He⁺ in a spherical cavity with a Neumann wall: local-energy bounds

In atomic units, H = −½∇² − 2/r acts in the 3D continuum region r < 3, with ∂ψ/∂r = 0 at r = 3. Bound E, the second level with ℓ = 1, from both sides. Levels are counted within that sector.

Bounds are rounded outwards (lower ones down, upper ones up). Gaps come from the printed numbers.

Put r = 3x and write the radial function as r f(x). On 0 < x < 1,
  Hf = [−x f″ − 4f′ − 12f]/(18x).
The boundary condition is f′(1) = −f(1). Any such f with one simple node and a bounded local energy e = Hf/f is the second eigenfunction of H − e, with eigenvalue 0, so E lies between the extremes of e. The node is put at x = 9/13. For e to stay finite, f needs f′(0) = −3f(0) (the cusp) and f″(9/13) = −(52/9)f′(9/13).

The simplest choice is f = 279207 − 837621x + 819153x² − 291551x³ + 20956x⁴ = (9 − 13x)(31023 − 48258x + 21311x² − 1612x³). Then e = (103329 − 105298x + 9672x²)/(279207 − 434322x + 191799x² − 14508x³), which is least at x = 1 and greatest near x = 0.76, so 0.347 ≤ E ≤ 0.540.

Degree 5 allows:
  f = (9 − 13x)(405 − 630x + 251x² + 32x³ − 26x⁴) = 3645 − 10935x + 10449x² − 2975x³ − 650x⁴ + 338x⁵,
  f′ = −10935 + 20898x − 8925x² − 2600x³ + 1690x⁴,
  f″ = 20898 − 17850x − 7800x² + 6760x³,
  18x·Hf = 26730x − 71838x² + 53900x³ − 5720x⁴ − 4056x⁵,
  e = (1485 − 1846x + 328x² + 156x³)/(3645 − 5670x + 2259x² + 288x³ − 234x⁴).
Expand both polynomials in x^j(1 − x)^(4 − j):
j | numerator | denominator | ratio
0 | 1485 | 3645 | 0.407
1 | 4094 | 8910 | 0.459
2 | 3700 | 7119 | 0.520
3 | 1214 | 2376 | 0.511
4 | 123 | 288 | 0.427
The denominators are positive, so f has no other zero and e is a weighted mean of the ratios. Rows 0 and 2 prove 0.407 ≤ E ≤ 0.520. Subdivision sharpens that to 0.407 ≤ E ≤ 0.494, with e least at x = 0.

Degree 6 does better:
  f = (9 − 13x)(8586 − 13356x + 4540x² + 2565x³ − 2040x⁴ + 377x⁵) = 77274 − 231822x + 214488x² − 35935x³ − 51705x⁴ + 29913x⁵ − 4901x⁶,
  f′ = −231822 + 428976x − 107805x² − 206820x³ + 149565x⁴ − 29406x⁵,
  f″ = 428976 − 215610x − 620460x² + 598260x³ − 147030x⁴,
  18x·Hf = 636984x − 1927026x² + 1878960x³ − 576060x⁴ − 94302x⁵ + 58812x⁶,
  e = (11796 − 18647x + 7861x² + 687x³ − 754x⁴)/(25758 − 40068x + 13620x² + 7695x³ − 6120x⁴ + 1131x⁵).
Expand both polynomials in x^j(1 − x)^(5 − j):
j | numerator | denominator | ratio
0 | 11796 | 25758 | 0.4580
1 | 40333 | 88722 | 0.4546
2 | 51233 | 110928 | 0.4619
3 | 30348 | 65727 | 0.4617
4 | 8595 | 18648 | 0.4609
5 | 943 | 2016 | 0.4678
Rows 1 and 5, rounded outwards, prove 0.4545 ≤ E ≤ 0.4678.

The next level in the sector is Δ ≈ 2.51 higher. Polynomials that share a numerical solution's node, near x = 0.6918, are fitted to flatten e about its energy. Checked exactly, they give:
degree | lower | upper | gap/Δ | seconds
6 | 0.4599 | 0.4613 | 5.6e-4 | 0.01
8 | 0.4604449 | 0.4604498 | 2.0e-6 | 0.02
10 | 0.460447283 | 0.460447353 | 2.8e-8 | 0.02

At E ≈ 0.46045 the eigenfunction's series begins 1 − 3x + 2.77x² − 0.466x³ − 0.621x⁴ + 0.283x⁵, and f/77274 begins 1 − 3x + 2.78x² − 0.465x³ − 0.669x⁴ + 0.387x⁵. The printed f of degree 6 has ⟨r⟩ ≈ 1.667, against 1.668 for the eigenfunction (both uncertified). Its bounds are 0.0053 Δ apart, while its mean energy is only 1.1e-6 Δ below E (from unrounded values). With the node held at 9/13, the fit of degree 10 gives only 0.4578 ≤ E ≤ 0.4660, a gap of 0.0033 Δ.

Local-energy bounds on the lowest level at four values of ℓ:
ℓ | lower | upper
0 | −2.0046 | −2.0045
1 | −0.6932 | −0.6931
2 | −0.2223 | −0.2222
3 | 0.3254 | 0.3255
So E lies above the lowest levels of ℓ = 0, 1, 2 and 3.